Density-matrix bounds for thiophosgene (CSCl₂) as the C–S bond stretches, (6e, 5o)

The model geometry is planar C2v, with these bond lengths in Å: each C–Cl 1.73; C–S 1.60. Angle: Cl1–C–Cl2 111°. From there C–S is set to r = 1.4, 1.6, 1.9, 2.3, 2.7, 3.2 and 4 Å, the pieces moving rigidly. At each point H is the Coulomb Hamiltonian of 6 electrons in the 5 natural orbitals of a ¹A₁ CASSCF/cc-pVDZ solution, with 25 inner orbitals (12 a₁, 2 a₂, 2 b₁, 9 b₂) kept full. This finite model is defined by its integrals in double precision, and its lower bounds say nothing about the continuum.

Orbitals at 1.6 Å (C2v labels; main atomic weights):
1 (b₁): π(C–Cl); Cl 3p 92%
2 (a₁): σ(C–S); S 3p 50%, C 2p 28%
3 (b₁): π(C–S); S 3p 58%, C 2p 40%
4 (b₁): π*(C–S); C 2p 52%, S 3p 40%
5 (a₁): σ*(C–S); S 3p 44%, C 2s 22%, C 2p 18%

E(r) is H's lowest singlet eigenvalue, in millihartree (mEh) from −1354.363 hartree. The correlation energy will mean its depth below the restricted Hartree–Fock solution of H that is reached from Φ, the closed-shell determinant of these orbitals with most weight in that state. How do the lower bounds hold up along this path, and do MP2 or coupled cluster fall below them?

Energy bounds are rounded outwards (lower ones down, upper ones up), and MP2, CCSD and CCSD(T) energies towards E. The bounds' gaps, and the percentages that follow, come from the printed numbers.

⟨H⟩ is linear in the one- and two-electron density matrices (the moments), so its minimum under conditions that every state obeys is a lower bound, here certified in interval arithmetic. The minimizing moments are called the optimum. With annihilators a, occupations n = a†a and their total N, ⟨B†B⟩ ≥ 0 for any linear combination B of monomials aa (D), a†a† (Q) or a†a (G). For aaa (T1) or a†aa (T2), the three-electron terms cancel in ⟨B†B + BB†⟩ ≥ 0. The moments are spin-invariant, and obey the sum rules ⟨X(N − 6)⟩ = ⟨XS_z⟩ = 0 for X = 1 or a†a.

Full CI gives the trial state Ψ (¹A₁), which is numerically exact, so the gaps below are the lower bounds' own slack.
r | natural occupations | weight of Φ | correlation energy | E ≤
1.4 Å | 2.00 1.98 1.95 0.05 0.01 | 0.97 | 42.9 | 3.955
1.6 Å | 2.00 1.98 1.92 0.08 0.02 | 0.95 | 55.2 | −56.028
1.9 Å | 2.00 1.95 1.85 0.15 0.05 | 0.90 | 75.8 | −25.098
2.3 Å | 2.00 1.85 1.68 0.32 0.15 | 0.78 | 86.8 | 48.709
2.7 Å | 2.00 1.62 1.35 0.65 0.38 | 0.55 | 78.0 | 93.937
3.2 Å | 2.00 1.31 1.09 0.91 0.69 | 0.32 | 78.5 | 111.147
4 Å | 2.00 1.09 1.02 0.98 0.91 | 0.22 | 83.0 | 114.995

Lower bounds, with each gap as a share of the correlation energy:
r | DQ | DQG | DQG+T1 | DQG+T1+T2
1.4 Å | −79.1 (194%) | 3.026 (2.2%) | 3.635 (0.75%) | 3.949 (0.014%)
1.6 Å | −171.7 (210%) | −57.518 (2.7%) | −56.618 (1.1%) | −56.067 (0.071%)
1.9 Å | −214.6 (250%) | −28.51 (4.5%) | −26.393 (1.7%) | −25.336 (0.31%)
2.3 Å | −263 (359%) | 42.82 (6.8%) | 46.65 (2.4%) | 48.015 (0.80%)
2.7 Å | −330 (544%) | 89.46 (5.7%) | 92.734 (1.5%) | 93.432 (0.65%)
3.2 Å | −397 (647%) | 109.450 (2.2%) | 110.955 (0.24%) | 111.082 (0.083%)
4 Å | −463 (696%) | 114.844 (0.18%) | 114.982 (0.016%) | 114.990 (0.0060%)
mean seconds | 0.05 | 0.1 | 0.2 | 0.4

Next is the DQG optimum, uncertified. An eigenvalue is the least value of a condition's mean square over B with coefficients of norm 1 (– if above −10⁻⁵).
r | DQG gap | largest difference from Ψ's occupations | T1 eigenvalue | T2 eigenvalue | gap closed by T1
1.4 Å | 0.929 | 0.0012 | −0.0027 | −0.0044 | 66%
1.6 Å | 1.490 | 0.0034 | −0.0051 | −0.0082 | 60%
1.9 Å | 3.412 | 0.0088 | −0.0098 | −0.016 | 62%
2.3 Å | 5.889 | 0.025 | −0.019 | −0.031 | 65%
2.7 Å | 4.477 | 0.043 | −0.028 | −0.048 | 73%
3.2 Å | 1.697 | 0.038 | −0.044 | −0.076 | 89%
4 Å | 0.151 | 0.016 | −0.052 | −0.088 | 91%

At 1.6 Å, Ψ has the leading weights |22200⟩ 0.948, |22020⟩ 0.032, |21111⟩ 0.013 (digits are occupations of that point's natural orbitals, in order). The DQG optimum violates T1, for example on orbitals 2 [σ(C–S)], 3 [π(C–S)], 4 [π*(C–S)] and 5 [σ*(C–S)]. Take B₁ = a₅↑a₄↑a₃↓ and B₂ = a₅↓a₅↑a₂↑ (braces are anticommutators).
rounded mean of | Ψ | DQG
{B₁†, B₁} = n₃↓n₄↑n₅↑ + (1−n₃↓)(1−n₄↑)(1−n₅↑) = 1 − n₃↓ − n₄↑ − n₅↑ + n₃↓n₄↑ + n₃↓n₅↑ + n₄↑n₅↑ | 0.0033 | 0.0020
{B₂†, B₂} = n₂↑n₅↑n₅↓ + (1−n₂↑)(1−n₅↑)(1−n₅↓) | 0.0011 | 0.0000
{B₁†, B₂} = −[n₅↑ + (1−n₅↑)]a†₃↓a†₄↑a₅↓a₂↑ = −a†₃↓a†₄↑a₅↓a₂↑ | 0.0019 | 0.0035
In the last column B₂ has a mean square of about zero, which by Cauchy–Schwarz leaves no room for such a cross term. For B = B₁ − B₂, ⟨B†B + BB†⟩ = 0.0020 + 0.0000 − 2×0.0035 = −0.0050, against 0.0006 in Ψ. Alone, this 2×2 block gives E ≥ −57.280, closing 16% of the gap.

That optimum also violates T2, for example on orbitals 2 [σ(C–S)], 3 [π(C–S)], 4 [π*(C–S)] and 5 [σ*(C–S)]. Take B₁ = a†₄↓a₅↑a₄↑ and B₂ = a†₂↓a₄↑a₃↑.
rounded mean of | Ψ | DQG
{B₁†, B₁} = n₄↑(1−n₄↓)n₅↑ + (1−n₄↑)n₄↓(1−n₅↑) = n₄↓ − n₄↑n₄↓ + n₄↑n₅↑ − n₄↓n₅↑ | 0.0033 | 0.0021
{B₂†, B₂} = (1−n₂↓)n₃↑n₄↑ + n₂↓(1−n₃↑)(1−n₄↑) | 0.0011 | 0.0002
{B₁†, B₂} = −[n₄↑ + (1−n₄↑)]a†₂↓a†₅↑a₄↓a₃↑ = −a†₂↓a†₅↑a₄↓a₃↑ | 0.0019 | 0.0035
In the last column the cross term's size exceeds the Cauchy–Schwarz limit √(0.0021×0.0002) = 0.0006. For B = B₁ − B₂, ⟨B†B + BB†⟩ = 0.0021 + 0.0002 − 2×0.0035 = −0.0047, against 0.0006 in Ψ. Alone, this 2×2 block gives E ≥ −57.285, closing 16% of the gap.

At 2.3 Å, where the DQG gap is largest in mEh, Ψ has the leading weights |22200⟩ 0.782, |22020⟩ 0.112, |21111⟩ 0.054. The DQG optimum violates T1, for example on orbitals 2 [σ(C–S)], 3 [π(C–S)], 4 [π*(C–S)] and 5 [σ*(C–S)]. Take B₁ = a₅↑a₂↓a₂↑ and B₂ = a₄↓a₃↑a₂↑.
rounded mean of | Ψ | DQG
{B₁†, B₁} = n₂↑n₂↓n₅↑ + (1−n₂↑)(1−n₂↓)(1−n₅↑) = 1 − n₂↑ − n₂↓ − n₅↑ + n₂↑n₂↓ + n₂↑n₅↑ + n₂↓n₅↑ | 0.004 | 0.001
{B₂†, B₂} = n₂↑n₃↑n₄↓ + (1−n₂↑)(1−n₃↑)(1−n₄↓) | 0.003 | −0.003
{B₁†, B₂} = [n₂↑ + (1−n₂↑)]a†₂↓a†₅↑a₄↓a₃↑ = a†₂↓a†₅↑a₄↓a₃↑ | 0.002 | 0.010
The last column's −0.003 for B₂ is already impossible, and the cross term makes it worse. For B = B₁ − B₂, ⟨B†B + BB†⟩ = 0.001 − 0.003 − 2×0.010 = −0.022, against 0.003 in Ψ. Alone, this 2×2 block gives E ≥ 44.15, closing 23% of the gap.

That optimum also violates T2, for example on orbitals 2 [σ(C–S)], 3 [π(C–S)], 4 [π*(C–S)] and 5 [σ*(C–S)]. Take B₁ = a†₅↓a₄↑a₃↑ and B₂ = a†₃↓a₃↑a₂↑.
rounded mean of | Ψ | DQG
{B₁†, B₁} = n₃↑n₄↑(1−n₅↓) + (1−n₃↑)(1−n₄↑)n₅↓ = n₅↓ + n₃↑n₄↑ − n₃↑n₅↓ − n₄↑n₅↓ | 0.004 | 0.000
{B₂†, B₂} = n₂↑n₃↑(1−n₃↓) + (1−n₂↑)(1−n₃↑)n₃↓ | 0.003 | −0.002
{B₁†, B₂} = −[n₃↑ + (1−n₃↑)]a†₃↓a†₄↑a₅↓a₂↑ = −a†₃↓a†₄↑a₅↓a₂↑ | −0.002 | −0.010
The last column's −0.002 for B₂ is already impossible, and the cross term makes it worse. For B = B₁ + B₂, ⟨B†B + BB†⟩ = 0.000 − 0.002 − 2×0.010 = −0.022, against 0.003 in Ψ. Alone, this 2×2 block gives E ≥ 44.01, closing 20% of the gap.

At 4 Å, Ψ has the leading weights |21111⟩ 0.247, |22200⟩ 0.216, |22020⟩ 0.205. The DQG optimum violates T1, for example on orbitals 2 [σ(C–S)], 3 [π(C–S)], 4 [π*(C–S)] and 5 [σ*(C–S)]. Take B₁ = a₃↓a₃↑a₂↑ and B₂ = a₅↓a₄↑a₃↑.
rounded mean of | Ψ | DQG
{B₁†, B₁} = n₂↑n₃↑n₃↓ + (1−n₂↑)(1−n₃↑)(1−n₃↓) = 1 − n₂↑ − n₃↑ − n₃↓ + n₂↑n₃↑ + n₂↑n₃↓ + n₃↑n₃↓ | 0.379 | 0.482
{B₂†, B₂} = n₃↑n₄↑n₅↓ + (1−n₃↑)(1−n₄↑)(1−n₅↓) | 0.164 | 0.035
{B₁†, B₂} = −[n₃↑ + (1−n₃↑)]a†₂↑a†₃↓a₅↓a₄↑ = −a†₂↑a†₃↓a₅↓a₄↑ | −0.249 | −0.186
In the last column the cross term's size exceeds the Cauchy–Schwarz limit √(0.482×0.035) = 0.130. For B = B₁ + 2B₂, ⟨B†B + BB†⟩ = 0.482 + 4×0.035 − 4×0.186 = −0.122, against 0.039 in Ψ. Alone, this 2×2 block, the better of two tried, gives E ≥ 114.872, closing 19% of the gap.

MP2, CCSD (iterated from the CISD amplitudes) and CCSD(T) are floating-point values for the same H, on the restricted Hartree–Fock solution that Φ relaxes to. A – means that the method was not run, the reference being too poor, or did not converge. A ? means that the printed bounds do not decide. Unmarked values lie above E.
r | HOMO–LUMO gap (hartree) | MP2 | CCSD | CCSD(T)
1.4 Å | 0.60 | 13.8 | 4.111 | 4.062
1.6 Å | 0.50 | −42.8 | −55.50 | −55.74
1.9 Å | 0.40 | −3.3 | −22.6 | −24.31
2.3 Å | 0.34 | 106.6 | 58.8 | 48.49 ?
2.7 Å | 0.37 | 161.3 | 103.2 | 95.73
3.2 Å | 0.36 | 182.8 | – | –
4 Å | 0.35 | 191.9 | – | –
None of the values shown falls below a lower bound.

One point's lower bound and another's upper bound enclose E(4 Å) − E(1.6 Å), which the trial energies put at 171.023.
conditions | at least | at most | width over that
DQG | 114.844 − (−56.028) = 170.872 | 114.995 − (−57.518) = 172.513 | 0.96%
DQG+T1 | 114.982 − (−56.028) = 171.01 | 114.995 − (−56.618) = 171.613 | 0.35%
DQG+T1+T2 | 114.990 − (−56.028) = 171.018 | 114.995 − (−56.067) = 171.062 | 0.026%
DQG proves that 1.6 Å is the lowest of these points in this orbital space, whereas DQ cannot rule out 1.4 Å, 1.9 Å, 2.3 Å, 2.7 Å, 3.2 Å or 4 Å.